The 2pσ level of C⁵⁺ beside an antiproton at R = 0.5 bohr

An electron in ℝ³ has H = −½Δ − 6/r_A + 1/r_B in atomic units, with A and B fixed 0.5 apart. In ξ = (r_A+r_B)/0.5 and η = (r_B−r_A)/0.5, 2pσ has axial angular momentum m = 0, no node in ξ and one node in η. We enclose the 2pσ eigenvalue E.

Bounds are rounded outwards (lower ones down, upper ones up). Gaps and percentages come from the printed numbers, unless stated otherwise.

At R = 0 the level is the 2p state of charge 5, at −25/8. At large R, 2pσ becomes A's n = 2 parabolic state with n₁ = 0, n₂ = 1, at −9/2.

With E = −8p², 2r_Ar_B(H−E) splits into
X = −∂(ξ²−1)∂ + p²(ξ²−1) − 2.5ξ on ξ > 1 and Y = −∂(1−η²)∂ + p²(1−η²) − 3.5η on |η| < 1.
Let α be X's lowest eigenvalue, and β Y's second. Both grow with p, and they cancel at the p of 2pσ. So any p and λ with α ≥ λ ≥ −β prove E ≥ −8p², and the reverse inequalities prove the reverse.

For a lower bound take p = 0.607 and λ = −2.77, and put ν = 2.5/2p = 1250/607 and x = 1.214(ξ−1). Expand in Laguerre functions, f = e^(−x/2) Σ cₖLₖ(x). X is the diagonal 2.428(k+1/2) − ν(ν−1) − 2.5, plus D†D with D = x d/dx + x/2 − 643/607. D†D is a sum of squares that link neighbouring k. Dropping the squares that reach k ≥ 2 can only lower X + 2.77. It leaves a diagonal tail ≥ 4.15 and this form, exact in the proof and rounded here:
−0.6974c₀² + 1.731c₁² + (1.059c₀ + c₁)².
Gaussian elimination, here and below on the exact form, gives the pivots 0.425 (c₀), 0.0883 (c₁). Each negative one counts an eigenvalue under λ, and with no negative pivot, α ≥ −2.77.

On series Σ (2l+1)uₗPₗ(η) of Legendre polynomials, Y − 2.77 has the form Σ [(2l+1)(l²+l−6.27)uₗ² + 3.5(l+1)(uₗ−uₗ₊₁)² + 0.368449(l+1)(l+2)(uₗ−uₗ₊₂)²/(2l+3)]. Dropping the squares that reach l ≥ 5 leaves a tail ≥ 23.73 and this symmetric 5×5 band matrix:
l | diagonal | to l+1 | to l+2 | pivot
0 | −2.524 | −3.5 | −0.2456 | −2.52
1 | −1.868 | −7 | −0.4421 | 2.98
2 | 17.03 | −10.5 | −0.6316 | 2.19
3 | 65.05 | −14 | – | 4.83
4 | 138.2 | – | – | 76.1
With one negative pivot, β ≥ 2.77 and E ≥ −8(0.607)² ≥ −2.948.

For an upper bound keep every square, but set the coefficients with k ≥ 2 or l ≥ 5 to zero, which can only raise α and β. At p = 0.604, λ = −2.78 and ν = 625/302, X + 2.78 gives
−0.7254c₀² + 1.691c₁² + (1.070c₀ + c₁)² + (0.06954c₁)²,
with pivots 0.418 (c₀), −0.0382 (c₁), so α < −2.78. Y − 2.78 gives Σ [(2l+1)(l²+l−6.28)uₗ² + 3.5(l+1)(uₗ−uₗ₊₁)² + 0.364816(l+1)(l+2)(uₗ−uₗ₊₂)²/(2l+3)]:
l | diagonal | to l+1 | to l+2 | pivot
0 | −2.537 | −3.5 | −0.2432 | −2.54
1 | −1.902 | −7 | −0.4378 | 2.93
2 | 16.97 | −10.5 | −0.6254 | 1.82
3 | 65.79 | −14 | – | −7.05
4 | 156.6 | – | – | 202
With 2 negative pivots, β < 2.78 and E < −2.918.

Keeping N Laguerre and L Legendre terms, and tuning p, gives these bounds on E. The spreads are the distances between the two bounds on α, and on β, at the true p.
N | L | α spread | β spread | lower | upper | gap/(−E) | time
0 | 0 | – | – | −28.6 | none | – | 7 ms
2 | 3 | 0.0006 | 0.6 | −3.51 | −2.87 | 22% | 10 ms
2 | 5 | 0.0006 | 0.001 | −2.9331 | −2.9314 | 0.058% | 7 ms
3 | 7 | 3×10⁻⁵ | 1×10⁻⁷ | −2.931713 | −2.931686 | 0.00092% | 7 ms
4 | 7 | 3×10⁻⁶ | 1×10⁻⁷ | −2.9317007 | −2.9316976 | 0.00011% | 8 ms
5 | 7 | 5×10⁻⁷ | 1×10⁻⁷ | −2.93169947 | −2.93169885 | 2.1×10⁻⁵% | 7 ms
6 | 9 | 1×10⁻⁷ | <10⁻¹¹ | −2.93169917 | −2.93169905 | 4.1×10⁻⁶% | 7 ms
The first row, with no squares, solves 2p + 1.25/p − 1.5625/p² = 4. With long cuts but one whole group of squares omitted, the bound is −17.9 without 3.5(1−η) (511% too low), −3.55 without D†D (21% too low) and −3.19 without p²(1−η²) (8.8% too low).

Uncertified, the eigenfunctions of X and Y for 2pσ have ⟨ξ⟩ = 2.616, ⟨ξ²⟩ = 8.608, ⟨η⟩ = −0.145 and ⟨η²⟩ = 0.393. So ⟨1/r_A⟩ = 4(2.616 − 0.145)/(8.608 − 0.393) = 1.20, ⟨1/r_B⟩ = 4(2.616 + 0.145)/(8.608 − 0.393) = 1.34. Their unrounded values give ⟨−½Δ⟩ = 2.94 and, by the virial theorem, dE/dR = −0.020.

Stretching the pair in 2pσ, cuts that reach a gap of 0.01% before rounding give:
R | p | N | L | E
0.25 | 0.31 | 3 | 5 | [−3.0150, −3.0148]
0.5 | 0.61 | 3 | 6 | [−2.9318, −2.9316]
0.8 | 0.99 | 2 | 7 | [−3.0599, −3.0597]
1.2 | 1.6 | 2 | 8 | [−3.4011, −3.4009]
2 | 2.8 | 2 | 9 | [−3.8674, −3.8671]
4 | 5.8 | 2 | 12 | [−4.2167, −4.2165]